Sturmian bounds for BeHeH₃⁸⁺ as a piece of the triangular lattice

Nuclei 1–5, of charges 1, 1, 1, 4, 2, are fixed in the xy plane at (0,0), (1,1), (3,1), (5,1) and (7,1), with x in units of 0.25 and y in units of 0.25√3. An electron in ℝ³, at distances r₁, …, r₅ from them, has H = −½Δ − 1/r₁ − 1/r₂ − 1/r₃ − 4/r₄ − 2/r₅ in atomic units. We enclose its ground energy E.

Bounds are rounded outwards (lower ones down, upper ones up), and the ratios Mv/v up for E's lower bound and down for its upper one. Gaps and percentages of −E come from the printed bounds.

The point group is Cs, and no two sites are equivalent. The table gives the distances Rᵢⱼ, the potential of the other charges Zⱼ, and ⟨H⟩ (rounded up) in each nucleus's own 1s orbital. Distances, overlaps and matrices are shown rounded, but used unrounded.
site | to 1 | to 2 | to 3 | to 4 | to 5 | Σ Zⱼ/Rᵢⱼ | 1s energy
1 | 0 | 0.5 | 0.866 | 1.32 | 1.80 | 7.29 | −5.72
2 | 0.5 | 0 | 0.5 | 1 | 1.5 | 9.33 | −6.37
3 | 0.866 | 0.5 | 0 | 0.5 | 1 | 13.2 | −7.21
4 | 1.32 | 1 | 0.5 | 0 | 0.5 | 7.76 | −15.4
5 | 1.80 | 1.5 | 1 | 0.5 | 0 | 10.2 | −9.99
Site 4 gives E ≤ −15.4, and merging all 9 units of charge gives E ≥ −40.5.

In the inner product of −½Δ + k²/2, k/rᵢ = Σₙ Pᵢₙ/n, where Pᵢₙ projects on the n² Sturmians of shell n about site i (hydrogen orbitals, all with exponent k). So H ≥ −k²/2 exactly when K = Σ ZᵢPᵢₙ/n is at most k (Birman–Schwinger). Past shell N, replacing 1/n by 1/(N+1) raises K and gives a lower bound on E, while replacing it by 0 gives an upper bound. As Σₙ Pᵢₙ = 1, either leaves a finite matrix.

For N = 1, K ≤ 4.5 + ½Σ ZᵢPᵢ₁, and that sum's nonzero eigenvalues are those of Mᵢⱼ = S(Rᵢⱼ)Zⱼ, with the overlap S(R) = (1+kR)e^(−kR). For a positive v, the top one lies between the least and greatest (Mv)ᵢ/vᵢ (Collatz–Wielandt). At k = 6.7, S(0.5) = 0.153, S(0.866) = 0.021, S(1) = 0.0095, S(1.32) = 0.0014 and the rest are under 0.0005. Here are M and a v:
M | 1 | 2 | 3 | 4 | 5 | v | Mv/v
1 | 1 | 0.153 | 0.021 | 0.006 | <0.001 | 1 | 1.185
2 | 0.153 | 1 | 0.153 | 0.038 | 0.001 | 1 | 1.383
3 | 0.021 | 0.153 | 1 | 0.610 | 0.019 | 1 | 2.414
4 | 0.001 | 0.009 | 0.153 | 4 | 0.305 | 2 | 4.235
5 | <0.001 | <0.001 | 0.009 | 0.610 | 2 | 1 | 3.231
So K ≤ 4.5 + 4.235/2 ≤ 6.7, and E ≥ −22.445.
For the upper bound, K ≥ Σ ZᵢPᵢ₁. At k = 4.5, S(0.5) = 0.343, S(0.866) = 0.099, S(1) = 0.061, S(1.32) = 0.018, S(1.5) = 0.0091 and S(1.80) = 0.0027. Here are M and a v:
M | 1 | 2 | 3 | 4 | 5 | v | Mv/v
1 | 1 | 0.343 | 0.099 | 0.072 | 0.005 | 0 | –
2 | 0.343 | 1 | 0.343 | 0.244 | 0.018 | 1 | 5.167
3 | 0.099 | 0.343 | 1 | 1.370 | 0.122 | 4 | 5.036
4 | 0.018 | 0.061 | 0.343 | 4 | 0.685 | 11 | 4.503
5 | 0.003 | 0.009 | 0.061 | 1.370 | 2 | 6 | 4.554
So K reaches 4.503 ≥ 4.5, and E ≤ −10.125.

More shells, with k tuned, give these bounds in interval arithmetic. Only functions invariant under Cs are needed, as the ground state is positive.
N | functions | tail 9/(N+1) | lower | upper | gap/(−E) | time
1 | 5 | 9/2 | −21.6 | −10.2 | 73% | 20 ms
2 | 20 | 3 | −17.7 | −12.6 | 33% | 20 ms
3 | 50 | 9/4 | −16.6 | −13.9 | 17% | 20 ms
4 | 100 | 9/5 | −16.1 | −14.6 | 9.6% | 30 ms
6 | 280 | 9/7 | −15.79 | −15.32 | 3.0% | 60 ms
8 | 600 | 1 | −15.71 | −15.49 | 1.4% | 0.2 s
12 | 1820 | 9/13 | −15.658 | −15.587 | 0.46% | 3.1 s
From N = 8 to 12 the gap falls like N^−2.8. The upper bound passes site 4's −15.4 by N = 8. An uncertified Ritz calculation in 242 Gaussians gives −15.631.

A cut only misprices the weight beyond it. Here, uncertified, are the N = 12 trial state's weights ⟨Pᵢₙ⟩ in percent, the Gaussians' ⟨1/rᵢ⟩ = −∂E/∂Zᵢ, and the same derivative of the N = 2 lower bound.
site | n=1 | 2 | 3 | 4 | 5 | 6 | 7 | n>7 | ⟨1/rᵢ⟩ | at N=2
1 | <0.1 | 0.6 | 4.1 | 14.6 | 24.7 | 19.0 | 10.0 | 27.0 | 0.751 | 1.73
2 | 0.5 | 4.1 | 16.7 | 28.7 | 20.1 | 9.3 | 5.9 | 14.7 | 0.997 | 1.75
3 | 11.8 | 35.5 | 31.8 | 9.5 | 4.3 | 2.1 | 1.1 | 3.9 | 1.92 | 2.19
4 | 89.7 | 9.0 | 1.0 | 0.1 | 0.1 | <0.1 | <0.1 | 0.1 | 4.15 | 5.06
5 | 16.9 | 37.3 | 27.9 | 7.7 | 3.5 | 1.8 | 1.1 | 3.8 | 2.10 | 2.44
So ⟨−½Δ⟩ ≈ −15.63 + 0.751 + 0.997 + 1.92 + 4×4.15 + 2×2.10 ≈ 8.8. Cutting only some sites from 8 shells to 2 drops the lower bound from −15.71 to −16.43 for {1} (4.6% of −E), −16.23 for {2} (3.3%), −15.99 for {5} (1.8%), −15.85 for {3} (0.90%) and −15.72 for {4} (0.064%).

Taking one nucleus away, with the others fixed, releases its repulsion less the rise in E:
removed | N | new E | repulsion lost | net energy released
1 | 16 | [−14.891, −14.870] | [7.287, 7.288] | [6.499, 6.592]
2 | 10 | [−14.677, −14.590] | [9.333, 9.334] | [8.26, 8.43]
3 | 10 | [−13.84, −13.72] | [13.154, 13.155] | [11.21, 11.41]
4 | 10 | [−4.833, −4.821] | [31.023, 31.024] | [20.186, 20.270]
5 | 10 | [−11.871, −11.771] | [20.442, 20.443] | [16.55, 16.73]
Losing nucleus 4 provably releases most among these.